Raising a lower bound with T1 and T2 operators, a few at a time: 4 electrons in 5 orbitals of ZnO(CH₃)⁻ with its Zn–C bond stretched to 4.65 Å

ZnO(CH₃)⁻, linear at the metal, with its Zn–C bond stretched from 2.02 to 4.65 Å. Its heavy atoms lie along y. Bond lengths in Å: Zn–O 1.63. We keep 4 electrons in 5 atom-centred combinations of RHF/def2-SVP orbitals, and freeze the other 44. They are 1 = s(Zn), 2 = sp(O→Zn), 3 = pz(O), 4 = px(Zn), 5 = pz(Zn).

Let a_p and b_p remove an up and a down electron from orbital p, and E_pq = a_p†a_q + b_p†b_q. Then H = Σ h_pq E_pq + ½ Σ (pq|rs) (E_pq E_rs − δ_qr E_ps) is defined by these rounded integrals, with h_pq = h_qp and (pq|rs) = (qp|rs) = (rs|pq). Any others are set to zero. That can drop small repulsion integrals, apart from their mean field, which we add to h. With that and the rounding, this H is only a model of the active space. Energies are in millihartree.
h11 = −1106, h22 = −2331, h33 = −2040, h44 = −904, h55 = −810, h12 = −276, h35 = −20
(11|11) = 328, (11|22) = 333, (11|33) = 300, (11|44) = 323, (11|55) = 326, (22|22) = 899, (22|33) = 728, (22|44) = 338, (22|55) = 294, (33|33) = 782, (33|44) = 313, (33|55) = 275, (44|44) = 356, (44|55) = 314, (55|55) = 363
(12|12) = 12, (13|13) = 7, (14|14) = 61, (15|15) = 70, (23|23) = 62, (24|24) = 7, (25|25) = 2, (34|34) = 5, (35|35) = 7, (45|45) = 21
(11|12) = 24, (11|35) = 3, (22|12) = 14, (22|35) = −29, (33|12) = 3, (33|35) = −35, (44|12) = 16, (44|35) = −4, (55|12) = 20, (55|35) = 2
(12|35) = 5, (13|15) = 10, (13|23) = 7, (13|25) = 2, (15|23) = 15, (15|25) = 4

E₀ is the lowest energy of this finite-basis H for N↑ = 2 up and N↓ = 2 down electrons. Write u_p = a_p†a_p and d_p = b_p†b_p for the occupations. ⟨H⟩ is linear in the moments, the expectation values of normal-ordered products, which make up the reduced density matrices (RDMs). As H is real, we can take the state to be real, so that a product and its adjoint have the same moment. We also average every state over exchanging up and down, so that ⟨d1⟩ = ⟨u1⟩ and so on. Minimizing ⟨H⟩ over all values of the moments that meet a chosen set of necessary conditions is a semidefinite program, and gives a lower bound (the variational 2-RDM method, or bootstrap).

The N-representability conditions that we impose are:
- Sum rules: ⟨(N↑ − 2)X⟩ = ⟨(N↓ − 2)X⟩ = 0, where X is 1, a_p†a_q or b_p†b_q.
- The square O†O has ⟨O†O⟩ ≥ 0 for every real combination O of the operators in a chosen basis, so that their moment matrix ⟨A†B⟩ is positive semidefinite. It has a block for each way of changing N↑ and N↓, up to exchanging them: a†a (with b†b and 1), a†b, aa, ba, a†a†, a†b†, a and a†. Complete blocks give the P (pair), Q (hole pair) and G (particle–hole) conditions.

For a cubic operator O, the three-body terms cancel in the anticommutator {O†, O} = O†O + OO†, which we take as its square. So ⟨{O†, O}⟩ ≥ 0 is one more condition on the same moments (Erdahl). Cubic operators in the basis get blocks of their own, with entries ⟨{A†, B}⟩. The blocks are a†aa (with b†ba) and b†aa, which if complete give the T2 condition, and aaa and baa, which give T1. As in the T2′ condition, block a†aa can also take linear operators L′ and L″, through ⟨(O + L′)†(O + L′) + (O + L″)(O + L″)†⟩ ≥ 0. We still write this as ⟨{O†, O}⟩, counting L′ and L″ among O's terms and marking them, as in a1′ and a1″.

This H is small enough to diagonalize, so we do that first. To make a trial state, we take the main kets of the exact lowest state, and optimize and round their amplitudes. This trial state, which we don't normalize, gives an upper bound. In its kets, pq creates the singlet pair a_p†b_q† + a_q†b_p†, and pp creates a_p†b_p†.
ψ = 500|22 33⟩ + 479|12 33⟩ + 279|11 33⟩ + 250|22 35⟩ + 154|12 35⟩ + 48|11 35⟩ + 42|22 55⟩ − 33|11 22⟩ + 21|15 23⟩ − 15|33 44⟩ − 15|33 55⟩ + 11|12 55⟩ − 3|35 44⟩
Its energy is U ≈ −4878.766, and its correlation energy, counted from the determinant of its most occupied natural orbitals, is 38. The orbitals hold 0.71, 1.29, 1.78, 0.00 and 0.22 electrons. By the gap we mean U minus the lower bound, and by a gain or loss a rise or fall of the lower bound. We also use E₀ to judge our progress and decide when to stop.

We start with every linear and quadratic operator in the basis. The bound is then −4879.670.

At each step we look for single operators or small groups that would rule out the current minimizer, and shortlist them, mainly by cheap estimates that use ψ. We try each candidate by solving again, and keep the one that raises the bound most per operator. Those that we show or work through are picked afterwards: the winner, and a sample that favours large gains and violations. Choices are made before rounding, and ties or very near ties are broken arbitrarily. Gains, losses and computed bounds follow from the rounded gaps, so a very small gain or loss shows as zero. Moments, matrix entries, weights and other diagnostics are each rounded from unrounded values, so they can disagree in the last digits, or show as zero when small. Numbers are computed in floating point unless they are called proved. Proved bounds are rounded outwards, and the windows between them come from the printed numbers, as do percentages. By the minimizer we mean the optimal moments, taken near their analytic centre if they aren't unique.

The dual solution is a certificate: it writes ⟨H⟩ as the bound plus nonnegative terms, such as weighted squares. A term's slack is its value in ψ, so the slacks add up to the gap and show where the bound, or ψ, falls short. In a tight certificate, an operator's square can therefore have a large weight only if the operator nearly annihilates ψ. A certificate's split into squares isn't unique, so squares that we quote in different places can come from different splits.

Step 1. The gap is 0.904. We try 16 candidates, and show 4.
Terms with most slack, taking at most one from each block: the square of u2 + d2 − 0.85 a2†a1 − 0.94 + … with weight 108 has 0.55.
Gains from some candidates: b4†b1a4 → 0.017; b4†a4a3 → 0.017; b5†a2a1 and b5†a5a3 → 0.000; b4a2a1 and b4a5a3 → 0.017.
A larger group can help where its members can't. So when progress is slow, we may also add many of a block's operators at once, and repeatedly drop those that the certificate needs least. Of the groups along the way that are small enough for one step (never over 14) and keep over 15% of the gain that the pruning starts with, we take the one that gains most per operator. Blocks that are hardly violated or lack fewer than four operators are left out. A dash means that the operators added gain too little to be worth pruning, or that pruning left no such group. In block a†aa the pruning starts from only 64 of the missing operators.
block | lowest eigenvalue if complete | missing operators | gain from all | group left by pruning | its gain | per operator
a†aa | −0.0026 | 185 | 0.877 | u1a2, u3a1, u3a2, a5†a3a1, u5a2, d1a1, b1†b3a3, b1†b5a5, d2a1, d3a1, b3†b2a5, b5†b1a3, a1′, a1″ | 0.123 | 0.0088
b†aa | −0.0012 | 50 | 0.370 | b1†a3a1, b1†a5a1, b1†a3a2, b1†a5a2, b2†a5a1, b2†a3a2, b4†a4a3, b5†a5a3 | 0.259 | 0.032
baa | −0.0011 | 50 | 0.334 | b2a3a1, b1a5a1, b2a5a1, b2a3a2, b2a5a2, b4a4a3, b3a5a3 | 0.164 | 0.023
We keep b1†a3a1, b1†a5a1, b1†a3a2, b1†a5a2, b2†a5a1, b2†a3a2, b4†a4a3 and b5†a5a3.

Step 2. The gap is 0.645. We try 10 candidates, and show 5.
Terms with most slack: the square of u2 + d2 − 0.74 a2†a1 − 0.96 + … with weight 115 has 0.51.
Gains from some candidates: b2†a3a1 → 0.003; b2†a5a2 → 0.001; b3†a2a1 → 0.006; b3†a5a3 → 0.001; b5†a2a1 → 0.009.
We again add many operators at once and prune them. In block a†aa the pruning starts from only 64 of the missing operators.
block | lowest eigenvalue if complete | missing operators | gain from all | group left by pruning | its gain | per operator
a†aa | −0.0013 | 185 | 0.618 | – | – | –
b†aa | −0.00087 | 42 | 0.111 | b1†a5a3, b2†a5a3, b3†a3a1, b3†a5a1, b5†a3a1, b5†a3a2, b5†a5a2 | 0.066 | 0.0094
baa | −0.00082 | 50 | 0.099 | b1a2a1, b2a2a1, b3a3a1, b4a4a1, b3a5a1, b5a5a1, b3a3a2, b4a4a2, b3a5a2, b5a5a2, b2a5a3 | 0.073 | 0.0066
We keep b5†a2a1, which takes two electrons from s(Zn) and sp(O→Zn) and puts one into pz(Zn).

Step 3. The gap is 0.636. We try 12 candidates, and show 5.
The minimizer has ⟨u3d5⟩ = 0.1079 (0.1061 in ψ). For A = b5†a5a3, B = b2†a3a1, C = b1†a3a2 and D = b1†a5a1,
⟨{A†, A}⟩ = ⟨u5⟩ + ⟨u3u5⟩ − ⟨u3d5⟩ − ⟨u5d5⟩ = 0.000933
⟨{A†, B}⟩ = ⟨a1†b5†b2a5⟩ = −0.004468, ⟨{B†, B}⟩ = ⟨u2⟩ + ⟨u1u3⟩ − ⟨u1d2⟩ − ⟨u2d3⟩ = 0.14459
⟨{A†, C}⟩ = ⟨a1†b5†b2a5⟩ = −0.00447, ⟨{B†, C}⟩ = −⟨a1†b1†b2a2⟩ = −0.16156, ⟨{C†, C}⟩ = ⟨u1⟩ − ⟨u1d2⟩ − ⟨u1d3⟩ + ⟨u2u3⟩ = 0.3111
⟨{A†, D}⟩ = −⟨a1†b3†b1a5⟩ = 0.01014, ⟨{B†, D}⟩ = −⟨a1†b3†b5a2⟩ = −0.17067, ⟨{C†, D}⟩ = ⟨a1†a5†a3a2⟩ = 0.1009, ⟨{D†, D}⟩ = ⟨u1⟩ + ⟨u1u5⟩ − ⟨u1d1⟩ − ⟨u1d5⟩ = 0.2772
So O = A + 0.33B + 0.15C + 0.11D has ⟨{O†, O}⟩ = −0.000082, against 0.000016 in ψ.
Adding b2†a3a1 gains 0.021.
Gains from other candidates: b2†a5a2 → 0.016; b2†a5a2, b3†a2a1 and b3†a5a3 → 0.030; b2†a5a2 and b3†a5a3 → 0.026; b3†a2a1 → 0.006.
We keep b2†a3a1, which takes two electrons from s(Zn) and pz(O) and puts one into sp(O→Zn).

Step 4. The gap is 0.615. We try 13 candidates, and show 5.
Slack in each block or other part of the certificate, leaving out any that rounds to zero: a†a 0.50, a†b 0.04, ba 0.04, a†b† 0.03, b†aa 0.01.
The minimizer has ⟨a1†b3†b5a2⟩ = 0.1706 (0.1691 in ψ; coefficient 20 in ⟨H⟩, counting every term with this moment). For A = b3†a2a1, B = b2†a3a2, C = b1†a5a2 and D = b1†a3a2,
⟨{A†, A}⟩ = ⟨u3⟩ + ⟨u1u2⟩ − ⟨u1d3⟩ − ⟨u2d3⟩ = 0.00158
⟨{A†, B}⟩ = ⟨a1†b2†b3a3⟩ = 0.01546, ⟨{B†, B}⟩ = ⟨u2⟩ + ⟨u2u3⟩ − ⟨u2d2⟩ − ⟨u2d3⟩ = 0.27678
⟨{A†, C}⟩ = ⟨a1†b1†b5a3⟩ = −0.00747, ⟨{B†, C}⟩ = −⟨a1†b3†b5a2⟩ = −0.17064, ⟨{C†, C}⟩ = ⟨u1⟩ − ⟨u1d2⟩ − ⟨u1d5⟩ + ⟨u2u5⟩ = 0.1448
⟨{A†, D}⟩ = ⟨a1†b1†b3a3⟩ = −0.01534, ⟨{B†, D}⟩ = ⟨a1†a2⟩ − ⟨d2a1†a2⟩ − ⟨d3a1†a2⟩ = −0.26925, ⟨{C†, D}⟩ = −⟨d1a3†a5⟩ + ⟨u2a3†a5⟩ = 0.12343, ⟨{D†, D}⟩ = ⟨u1⟩ − ⟨u1d2⟩ − ⟨u1d3⟩ + ⟨u2u3⟩ = 0.3112
So O = A − 0.77B − 0.5C − 0.42D has ⟨{O†, O}⟩ = −0.00038, against 0.00029 in ψ.
Adding b3†a2a1 gains 0.034.
Gains from other candidates: b4†b1a4 → 0.001; b2†a5a2 → 0.010; b3†a5a3 → 0.016; b4†a5a4 → 0.001.
We keep b3†a2a1, which takes two electrons from s(Zn) and sp(O→Zn) and puts one into pz(O).

Step 5. The gap is 0.581. We try 9 candidates, and show 3.
Gains from some candidates: b2†a5a2 → 0.003; b2†a5a2 and b3†a5a3 → 0.008; b3†a5a3 → 0.006.
We again add many operators at once and prune them. In block a†aa the pruning starts from only 64 of the missing operators.
block | lowest eigenvalue if complete | missing operators | gain from all | group left by pruning | its gain | per operator
a†aa | −0.0011 | 185 | 0.555 | u2a1, u3a2, u5a1, u5a2, d1a1, b1†b5a5, d2a2, b2†b5a5, b3†b5a1, b3†b1a5, b3†b2a5, d5a1, b5†b3a2, a1′ | 0.114 | 0.0081
b†aa | −0.00067 | 39 | 0.047 | b2†a2a1, b3†a5a1, b5†a3a1, b5†a5a1, b5†a3a2, b5†a5a2 | 0.030 | 0.0050
baa | −0.00063 | 50 | 0.049 | b3a3a1, b3a5a1, b5a5a1, b3a3a2, b5a3a2 | 0.017 | 0.0034
We keep u2a1, u3a2, u5a1, u5a2, d1a1, b1†b5a5, d2a2, b2†b5a5, b3†b5a1, b3†b1a5, b3†b2a5, d5a1, b5†b3a2 and a1′.

In tables, O combines the new operators, and perhaps some already in the basis, so that its square has a negative average at the minimizer.

Step 6. The gap is 0.467. We try 30 candidates, and show 3.
Terms with most slack: the square of a3†a5 + b3†b5 − 0.78 u2 + 1.37 + … with weight 83 has 0.25; the square of a1′ − 0.89 u2a1 − 0.8 u3a2 − 0.67 u5a2 + … with weight 190 has 0.13.
The minimizer has ⟨u3d5⟩ = 0.1076 (0.1061 in ψ). For A = b3†a5a3, B = b1†a5a2, C = b2†a5a1 and D = b1†a3a1,
⟨{A†, A}⟩ = ⟨u3⟩ + ⟨u3u5⟩ − ⟨u3d3⟩ − ⟨u3d5⟩ = 0.001007
⟨{A†, B}⟩ = −⟨a1†b3†b2a3⟩ = −0.004464, ⟨{B†, B}⟩ = ⟨u1⟩ − ⟨u1d2⟩ − ⟨u1d5⟩ + ⟨u2u5⟩ = 0.14419
⟨{A†, C}⟩ = −⟨a1†b3†b2a3⟩ = −0.00446, ⟨{B†, C}⟩ = −⟨a1†b1†b2a2⟩ = −0.16252, ⟨{C†, C}⟩ = ⟨u2⟩ + ⟨u1u5⟩ − ⟨u1d2⟩ − ⟨u2d5⟩ = 0.3123
⟨{A†, D}⟩ = ⟨a1†b3†b1a5⟩ = −0.01005, ⟨{B†, D}⟩ = ⟨a1†a3†a5a2⟩ = 0.16321, ⟨{C†, D}⟩ = −⟨a1†b5†b3a2⟩ = −0.0918, ⟨{D†, D}⟩ = ⟨u1⟩ + ⟨u1u3⟩ − ⟨u1d1⟩ − ⟨u1d3⟩ = 0.2645
So O = A + 0.35B + 0.16C − 0.12D has ⟨{O†, O}⟩ = −0.000053, against 0.000019 in ψ.
Adding b3†a5a3 gains 0.008.
Other candidates:
add | O | ⟨{O†, O}⟩ | in ψ | gain
d4a2 | (no short one found with round coefficients and a sizeable violation) | – | – | 0.033
b2†a5a2, b3†a5a3 | b3†a5a3 + 0.5 b2†a3a1 − 0.5 b2†a5a2 + 0.4 b1†a5a2 | −0.00025 | 0.000075 | 0.019
We keep d4a2, which takes two electrons from sp(O→Zn) and px(Zn) and puts one into px(Zn).

Step 7. The gap is 0.434. We try 30 candidates, and show 3.
Slack by part: a†a 0.262, a†b 0.010, aa 0.004, ba 0.013, a†b† 0.024, a†aa 0.109, b†aa 0.012.
The minimizer has ⟨u3d5⟩ = 0.1076 (0.1061 in ψ). For A = b3†a5a3, B = b2†a3a1, C = b2†a5a2 and D = b1†a5a2,
⟨{A†, A}⟩ = ⟨u3⟩ + ⟨u3u5⟩ − ⟨u3d3⟩ − ⟨u3d5⟩ = 0.00104
⟨{A†, B}⟩ = ⟨a1†b3†b2a5⟩ = 0.00668, ⟨{B†, B}⟩ = ⟨u2⟩ + ⟨u1u3⟩ − ⟨u1d2⟩ − ⟨u2d3⟩ = 0.1441
⟨{A†, C}⟩ = −⟨a2†b3†b2a3⟩ = 0.00594, ⟨{B†, C}⟩ = ⟨a1†a3†a5a2⟩ = 0.16320, ⟨{C†, C}⟩ = ⟨u2⟩ + ⟨u2u5⟩ − ⟨u2d2⟩ − ⟨u2d5⟩ = 0.2646
⟨{A†, D}⟩ = −⟨a1†b3†b2a3⟩ = −0.00453, ⟨{B†, D}⟩ = 0, ⟨{C†, D}⟩ = ⟨a1†a2⟩ − ⟨d2a1†a2⟩ − ⟨d5a1†a2⟩ = 0.10524, ⟨{D†, D}⟩ = ⟨u1⟩ − ⟨u1d2⟩ − ⟨u1d5⟩ + ⟨u2u5⟩ = 0.1441
So O = A + 0.5B − 0.5C + 0.4D has ⟨{O†, O}⟩ = −0.00031, against 0.000075 in ψ.
Adding b2†a5a2 and b3†a5a3 gains 0.021, and separately they gain 0.003 and 0.010.
Other candidates:
add | O | ⟨{O†, O}⟩ | in ψ | gain
b2†b1a1 | (no short one found with round coefficients and a sizeable violation) | – | – | 0.029
b3†a5a3 | b3†a5a3 + 0.83 b1†a5a2 + 0.65 b2†a3a2 + 0.27 b1†a3a2 + 0.23 b2†a5a1 | −0.00039 | 0.000033 | 0.010
We keep b2†b1a1, which takes two electrons from s(Zn) and puts one into sp(O→Zn).

Step 8. The gap is 0.405. We try 30 candidates, and show 3.
add | O | ⟨{O†, O}⟩ | in ψ | gain
u3a1 | (no short one found with round coefficients and a sizeable violation) | – | – | 0.025
b2†a5a2, b3†a5a3 | b3†a5a3 + 0.5 b2†a3a1 − 0.5 b2†a5a2 + 0.4 b1†a5a2 | −0.00028 | 0.000075 | 0.019
b3†a5a3 | b3†a5a3 + 0.84 b1†a5a2 + 0.7 b2†a3a2 + 0.3 b1†a3a2 + 0.22 b2†a5a1 | −0.00037 | 0.000060 | 0.008
We keep u3a1, which takes two electrons from s(Zn) and pz(O) and puts one into pz(O).

Step 9. The gap is 0.380. We try 30 candidates, and show 3.
add | O | ⟨{O†, O}⟩ | in ψ | gain
b1†b2a2 | (no short one found with round coefficients and a sizeable violation) | – | – | 0.021
b2†a5a2 | b5†a2a1 + 0.8 b2†a5a2 + 0.62 b1†a5a1 + 0.36 b1†a3a2 + 0.35 b2†a3a2 | −0.00013 | 0.000062 | 0.003
b3†a5a3 | b3†a5a3 + 0.8 b1†a5a2 + 0.63 b2†a3a2 + 0.27 b1†a3a2 + 0.21 b2†a5a1 | −0.00041 | 0.000089 | 0.010
We keep b1†b2a2, which takes two electrons from sp(O→Zn) and puts one into s(Zn).

Steps 10 to 21, showing only what we keep:
step | gap | add | O | ⟨{O†, O}⟩ | in ψ | gain
10 | 0.359 | b3†b5a2 | (no short one found with round coefficients and a sizeable violation) | – | – | 0.022
11 | 0.337 | a2′ | (no short one found with round coefficients and a sizeable violation) | – | – | 0.033
12 | 0.304 | d1a2 | (no short one found with round coefficients and a sizeable violation) | – | – | 0.012
13 | 0.292 | b3†a5a3 | b3†a5a3 + 0.34 b1†a5a2 + 0.15 b2†a5a1 + 0.12 b2†a3a2 | −0.00022 | 0.000022 | 0.008
14 | 0.284 | b2†a5a2 | b3†a5a3 + 0.46 b2†a3a1 − 0.45 b2†a5a2 + 0.36 b1†a5a2 | −0.00029 | 0.000009 | 0.013
15 | 0.271 | b2†b1a2 | (no short one found with round coefficients and a sizeable violation) | – | – | 0.002
16 | 0.269 | b1†b3a5, b2†b5a3 | (no short one found with round coefficients and a sizeable violation) | – | – | 0.010
17 | 0.259 | a3†a5a2, a5†a3a2, b1†b5a3, b5†b3a1, d5a2 | (no short one found with round coefficients and a sizeable violation) | – | – | 0.021
18 | 0.238 | a5†a3a1 | (no short one found with round coefficients and a sizeable violation) | – | – | 0.008
19 | 0.230 | a3†a5a1 | (no short one found with round coefficients and a sizeable violation) | – | – | 0.006
20 | 0.224 | b2†b4a4 | (no short one found with round coefficients and a sizeable violation) | – | – | 0.004
21 | 0.220 | b1†b4a4 | (no short one found with round coefficients and a sizeable violation) | – | – | 0.006

At steps 12, 13 and 15 we also tried adding many operators at once and pruning them, but got no better small group. With 46 operators added, the bound is −4878.980 and the gap is 0.214. We stop here to keep the program small.

Gains from completing one block: a†aa → 0.188; b†aa → 0.008; aaa → 0.000; baa → 0.008.
Completing every cubic block would leave a gap of 0.026.

Call an orbital full if it holds over 1.5 electrons in ψ, empty if under 0.5, and otherwise half-full. This is what the bound loses when a whole class of operators is taken out of the basis, leaving aside the constant and any linear operators:
takes electrons from | puts them into | operators | loss
half-full, half-full | half-full | 7 | 0.337
full, half-full | full | 2 | 0.217
empty, half-full | full | 6 | 0.346
full, half-full | empty | 4 | 0.059
empty, half-full | empty | 5 | 0.267
empty, full | half-full | 3 | 0.022
empty, empty | half-full | 4 | 0.141
full, half-full | half-full | 4 | 0.057
empty, half-full | half-full | 4 | 0.070
half-full, half-full | full | 1 | 0.005
empty, full | full | 1 | 0.019
empty, full | empty | 2 | 0.038
half-full, half-full | empty | 1 | 0.012

A cheaper search takes the candidate with the highest score per operator at each step, without trying the others. Let −v be the lowest eigenvalue that the candidate's block would have at the minimizer, and s the average in ψ of that eigenvector's square. From the same start, each score picks up to 25 operators, and stops sooner if it finds no candidate that fits. These are its picks, and the gap after each:
By the violation v: b4†a4a3 → 0.887; b1a5a1, b2a3a2, b1a5a2 and b3a5a3 → 0.829; b5a2a1, b2a3a1 and b5a5a3 → 0.790; b1a3a2 → 0.769; b3a2a1 → 0.739; b2a5a2 → 0.713; b1a3a1 → 0.697; b4a5a4 → 0.662; b2a5a1 → 0.636; b3a3a1, b3a5a1, b3a3a2 and b5a5a2 → 0.621; b1a2a1 and b2a5a3 → 0.608; b5a5a1 and b5a3a2 → 0.596; b4a4a3 → 0.591; b1a5a3 → 0.588; b3a5a2 → 0.586.
By the relative violation v/(v + s): b4†b1a4 → 0.887; b4†b2a4 → 0.887; b1a3a1, b2a3a2 and b3a5a3 → 0.857; b4†a4a3 → 0.857; b4†a5a4 → 0.856; b1a5a1 → 0.847; b3a2a1 → 0.844; b5a5a3 → 0.842; b2a5a1 → 0.795; b1a3a2 → 0.762; b1a5a2 → 0.719; b2a3a1 → 0.715; b5a2a1 → 0.701; b4a5a4 → 0.666; b2a5a2 → 0.636; b4a4a3 → 0.627; b1†a3a1, b2†a3a2 and b5†a5a3 → 0.625; b2†a3a1 and b5†a2a1 → 0.619; b1†a5a2 → 0.604; b1†a3a2 → 0.600.
By their product v²/(v + s): b4†a4a3 → 0.887; b1a5a1, b2a3a2, b1a5a2 and b3a5a3 → 0.829; b5a2a1, b2a3a1 and b5a5a3 → 0.790; b1a3a2 → 0.769; b3a2a1 → 0.739; b2a5a2 → 0.713; b1a3a1 → 0.697; b4a4a3 → 0.660; b2a5a1 → 0.637; b3a3a1, b3a5a1, b3a3a2 and b5a5a2 → 0.619; b1a2a1, b2a2a1 and b4a4a1 → 0.602; b1a5a3 and b2a5a3 → 0.597; b5a5a1 and b5a3a2 → 0.587.
The search above, which also added many operators at once and pruned them, left 0.467 after 25 operators.

The sum-of-squares certificate for the conditions that we chose, rounded to rational numbers and verified in exact arithmetic, proves E₀ ≥ −4878.981. These are some of its main squares:
weight | operator | slack
213 | u5a2 − 0.58 d5a1 + 0.55 u2a1 + 0.54 u3a2 + … | 0.013
146 | b5†a5a3 − 0.48 b5†a2a1 + 0.34 b1†a3a1 + 0.26 b3†a2a1 + … | 0.001
142 | u5a1 + 0.85 a1′ − 0.73 u2a1 + 0.66 d4a2 + … | 0.017
63 | b1†a5a2 + 0.72 b5†a2a1 − 0.65 b1†a3a1 + 0.56 b1†a3a2 + … | 0.001
23 | b2†a3a2 − 0.72 b3†a5a3 + 0.64 b2†a5a2 + 0.6 b1†a3a1 + … | 0.0001
5.6 | b1†b5a3 − 0.83 b1†b3a5 + 0.69 d5a2 + 0.63 d4a2 + … | 0.0003
To see why b1†a5a2 and b1†a3a1 go together, note that b1†a5a2|22 35⟩ = b1†a3a1|12 33⟩. These kets have amplitudes 250 and 479 in ψ, so they cancel in b1†a5a2 − 0.52 b1†a3a1. Its square averages to 0.046 in ψ, against 0.14 for b1†a5a2 alone.
Note that b1†a3a1|12 33⟩ = −b2†a3a2|12 33⟩. So this ket of ψ is annihilated by b1†a3a1 + b2†a3a2. Its square averages to 0.0009 in ψ, against 0.26 for b1†a3a1 alone.
Note that b1†b5a3|22 35⟩ = b1†b3a5|22 35⟩. So this ket of ψ is annihilated by b1†b5a3 − b1†b3a5. Its square averages to 0.0035 in ψ, against 0.10 for b1†b5a3 alone.

With the trial state, we have proved −4878.981 ≤ E₀ ≤ −4878.766, a window of 0.215, or 0.57% of ψ's correlation energy. Our earlier diagonalization gave E₀ ≈ −4878.780, so the lower bound is off by 0.201 and the upper by 0.014.